A wire network of seven cells at flux 1/4 per square

1 · 2 · ·
3 3 3 3 4
3 3 · · 5
6 7 · · ·

Equal digits mark the unit squares of one cell, and thin wires follow the cells' outlines. With f = 1/4 flux quanta per square, bound the lowest eigenvalue λ of (−i d/ds − a)², where a is the vector potential along a wire and junctions are Kirchhoff. In a superconductor, λ sets the Little–Parks shift of Tc.

Bounds are rounded outwards (lower ones down, upper ones up). Percentages come from the printed bounds.

From the picture's lower left corner, the junctions are at A(0, 3), B(1, 3), C(2, 3), D(3, 3), E(4, 3), F(4, 2), G(5, 2), H(0, 1), I(1, 1), J(2, 1), K(1, 0). A ring of length P whose flux is δ from an integer costs at least (2πδ/P)². Share out each wire's kinetic energy among rings:

cells enclosed | wires | P | flux | level | share | share×level ≥
1 | AB AB′ | 4 | 1/4 | π²/64 | 3/10 | 0.0462
2 | CD CD′ | 4 | 1/4 | π²/64 | 3/10 | 0.0462
3 | AB AH BC CD DE EF FJ HI IJ | 12 | 3/2 | π²/144 | 3/5 | 0.0411
5 | FG FG′ | 4 | 1/4 | π²/64 | 2/5 | 0.0616
6 | HI HK IK | 4 | 1/4 | π²/64 | 1/5 | 0.0308
7 | IJ IK JK | 4 | 1/4 | π²/64 | 1/5 | 0.0308
4, 5 | EF EG FG′ | 6 | 1/2 | π²/36 | 1/5 | 0.0548
6, 7 | HI HK IJ JK | 6 | 1/2 | π²/36 | 1/10 | 0.0274
1, 2, 3, 6, 7 | AB′ AH BC CD′ DE EF FJ HK JK | 18 | 5/2 | π²/324 | 1/5 | 0.0060
1, 3, 4, 6, 7 | AB′ AH BC CD DE EG FG FJ HK JK | 18 | 5/2 | π²/324 | 1/10 | 0.0030
2, 3, 4, 6, 7 | AB AH BC CD′ DE EG FG FJ HK JK | 18 | 5/2 | π²/324 | 1/10 | 0.0030

No wire's shares may exceed 1 in all, and each wire collects share×level from every ring through it. The phase θ is for later.

wire | cells beside it | ℓ | θ = 2πf∫x dy | share used | cost per probability
AB | 1, 3 | 1 | 0 | 1 | 0.0462 + 0.0411 + 0.0030 = 0.0903
AB′ | 1 | 3 | −π/2 | 3/5 | 0.0462 + 0.0060 + 0.0030 = 0.0552
AH | 3 | 2 | 0 | 1 | 0.0411 + 0.0060 + 0.0030 + 0.0030 = 0.0531
BC | 3 | 1 | 0 | 1 | 0.0411 + 0.0060 + 0.0030 + 0.0030 = 0.0531
CD | 2, 3 | 1 | 0 | 1 | 0.0462 + 0.0411 + 0.0030 = 0.0903
CD′ | 2 | 3 | −π/2 | 3/5 | 0.0462 + 0.0060 + 0.0030 = 0.0552
DE | 3 | 1 | 0 | 1 | 0.0411 + 0.0060 + 0.0030 + 0.0030 = 0.0531
EF | 3, 4 | 1 | −2π | 1 | 0.0411 + 0.0548 + 0.0060 = 0.1019
EG | 4 | 2 | −5π/2 | 2/5 | 0.0548 + 0.0030 + 0.0030 = 0.0608
FG | 4, 5 | 1 | 0 | 3/5 | 0.0616 + 0.0030 + 0.0030 = 0.0676
FG′ | 5 | 3 | π/2 | 3/5 | 0.0616 + 0.0548 = 0.1164
FJ | 3 | 3 | −π | 1 | 0.0411 + 0.0060 + 0.0030 + 0.0030 = 0.0531
HI | 3, 6 | 1 | 0 | 9/10 | 0.0411 + 0.0308 + 0.0274 = 0.0993
HK | 6 | 2 | 0 | 7/10 | 0.0308 + 0.0274 + 0.0060 + 0.0030 + 0.0030 = 0.0702
IJ | 3, 7 | 1 | 0 | 9/10 | 0.0411 + 0.0308 + 0.0274 = 0.0993
IK | 6, 7 | 1 | −π/2 | 2/5 | 0.0308 + 0.0308 = 0.0616
JK | 7 | 2 | −π | 7/10 | 0.0308 + 0.0274 + 0.0060 + 0.0030 + 0.0030 = 0.0702

The cheapest wire bounds the whole, so λ ≥ 0.0531, set by AH, BC, DE and FJ. From above, London's trial state has constant modulus. If its phase winds (0, 0, 2, 0, 0, 0, 0) times around the cells, its loop currents 2πj obey Kirchhoff's equations, with lengths as resistances and winding − flux as the source:

4j₁ − j₃ = −1/4
4j₂ − j₃ = −1/4
−j₁ − j₂ + 12j₃ − j₄ − j₆ − j₇ = 2 − 3/2
−j₃ + 4j₄ − j₅ = −1/4
−j₄ + 4j₅ = −1/4
−j₃ + 4j₆ − j₇ = −1/4
−j₃ − j₆ + 4j₇ = −1/4

Thus j ≈ (−0.05954, −0.05954, 0.01183, −0.08018, −0.08254, −0.07939, −0.07939), and Σj×(right side) ≈ 0.11606. Times 4π², over the total length 29, this gives λ ≤ 0.1580. The windings (0, 0, 1, 0, 0, 0, 0) give the next-lowest value, 0.2547.

Solving on each wire gives an exact count. The levels below k² number Σ⌊kℓ/π⌋ plus the negative pivots of the Hermitian matrix with diagonal Σ cot kℓ and off-diagonals −Σexp(iθ)/sin kℓ.

Here every kℓ is below π, so only the pivots count.

k | pivots, A to K | count
0.3838 | 3.96, 3.29, 3.23, 2.82, 3.46, 3.78, 1.47, 2.86, 4.94, 1.86, 0.0057 | 0
0.3839 | 3.96, 3.29, 3.23, 2.82, 3.46, 3.78, 1.47, 2.86, 4.94, 1.86, −0.0036 | 1

The count gives 0.147302 ≤ λ ≤ 0.147380. The rings reach 36% of that upper bound, and London's exceeds it by 7.2%.

The three methods at this and other fields:

flux f | rings' bound, best shares | λ | London's bound | windings
1/16 | 0.0178 | 0.0368 to 0.0369 | 0.0381 | (0, 0, 0, 0, 0, 0, 0)
1/8 | 0.0192 | 0.0388 to 0.0389 | 0.0395 | (0, 0, 1, 0, 0, 0, 0)
3/16 | 0.0447 | 0.102 to 0.103 | 0.110 | (0, 0, 1, 0, 0, 0, 0)
1/4 | 0.0553 | 0.147302 to 0.147380 | 0.158 | (0, 0, 2, 0, 0, 0, 0)
3/8 | 0.0283 | 0.291 to 0.292 | 0.356 | (0, 0, 3, 0, 0, 0, 0)
1/2 | 0.0503 | 0.296 to 0.297 | 0.444 | (0, 1, 3, 0, 1, 0, 1)